Random springs in a harmonic stacked honeycomb lattice: the zero-point energy

Atoms of mass 1 on the infinite stacked honeycomb lattice (honeycomb layers directly above one another) have one displacement x each. A site has 3 in-plane bonds and 2 interlayer bonds. A bond costs ½K(x_i − x_j)², with K = 4 (in-plane) and 1 (interlayer), and each site has a tether 4x². Independently, with probability 3/4, each interlayer bond has its stiffness multiplied by 1/4.
Bound the quantum ground-state energy per atom, e, with ħ = 1.

Bounds and ranges, including those in percent, are rounded outwards (lower ends down, upper ends up). Gaps and other percentages come from the printed bounds.

Let ξ = 1 or 1/4 be the factor on an interlayer bond's stiffness, so that ξ_k = ⟨ξᵏ⟩ = 7/16, 19/64, 67/256, 259/1024. With D the force-constant matrix in mass-weighted coordinates, e = ½ tr √D per atom. This is 2.312935 to 2.312936 if every ξ = 1, and 2.229205 to 2.229206 if every ξ = 1/4. It is jointly concave in the ξ's and, as a trace norm, jointly convex in their square roots. By Jensen's inequality, the uniform crystal with ξ = 7/16 gives e ≤ 2.25063, and that with ξ = 25/64 = ⟨√ξ⟩² gives e ≥ 2.24529. Raising one ξ lowers D^(−1/2), and with it the slope of e in any other, so e is also concave in the probability. Two pure domains thus give e ≥ 1/4 × 2.312935 + 3/4 × 2.229205 ≥ 2.25013.

At most μ₀ = 1 mode per atom can have ω > 0. The moments μ_k = tr Dᵏ per atom are sums over closed walks on the springs. Staying on one has the weight K(1/m_i + 1/m_j), and stepping to another at the same atom ±K/m (a tether is a spring with one end fixed). Using one interlayer bond j times brings a factor ξ_j:
μ₁ = 20 + 2ξ₁ = 167/8
μ₂ = 448 + 80ξ₁ + 4ξ₂ + 2ξ₁² = 62025/128
μ₃ = 10880 + 2688ξ₁ + 240ξ₂ + 120ξ₁² + 8ξ₃ + 12ξ₁ξ₂ = 3111391/256
μ₄ = 279040 + 87040ξ₁ + 10368ξ₂ + 5760ξ₁² + 640ξ₃ + 960ξ₁ξ₂ + 16ξ₄ + 32ξ₁ξ₃ + 18ξ₂² + 4ξ₁²ξ₂ ≈ 321602.2

Now 2e sums ω over the modes, and μ_k sums ω²ᵏ. By Hölder's inequality, e ≤ ½√(μ₀μ₁) ≤ 2.2845 and e ≥ ½√(μ₁³/μ₂) ≥ 2.1663. Polynomials that are nonnegative for ω ≥ 0 and have no odd power beyond ω, summed over the modes, do better:
(ω − 4)²(ω − 5)²(ω² + 18ω + 101) = ω⁶ − 102ω⁴ + 6141ω² − 29160ω + 40400 ≥ 0, so 58320e ≤ 40400μ₀ + 6141μ₁ − 102μ₂ + μ₃, or e ≤ 2.2518.
ω(ω − 4)²(ω − 5)²(101ω³ + 1818ω² + 11821ω + 29160) = 101ω⁸ − 8682ω⁶ + 291381ω⁴ − 5769200ω² + 11664000ω ≥ 0, so 23328000e ≥ 5769200μ₁ − 291381μ₂ + 8682μ₃ − 101μ₄, or e ≥ 2.2408.

Such polynomials with n double roots need the moments up to μ_2n, and the best roots are Gauss nodes. The moments are exact, from an expansion in the fluctuations of ξ with the listed number of terms.
n | μ_2n/μ_(2n−1) | terms | e ≥ | e ≤ | gap/upper bound | seconds from n − 1 to n
2 | 26.5 | 63 | 2.2444 | 2.2514 | 0.31% | 0.003
3 | 28.2 | 340 | 2.24968 | 2.25039 | 0.032% | 0.006
4 | 29.1 | 1725 | 2.250260 | 2.250319 | 0.0026% | 0.01
5 | 29.8 | 8483 | 2.250307 | 2.250315 | 0.00036% | 0.05
In all, 2.250307 ≤ e ≤ 2.250315.

The random mixture lies 0.007% to 0.008% above two pure domains. At other probabilities, with n = 7:
probability | μ₁ | μ₂ | e ≥ | e ≤ | excess over domains
0.1 | 21.85 | 527.33625 | 2.304646 | 2.304647 | 0.003% to 0.004%
0.25 | 21.625 | 517.38 | 2.292177 | 2.292179 | 0.007% to 0.008%
0.5 | 21.25 | 500.90625 | 2.271304 | 2.271305 | 0.010% to 0.011%
0.9 | 20.65 | 474.83625 | 2.237663 | 2.237664 | 0.003% to 0.004%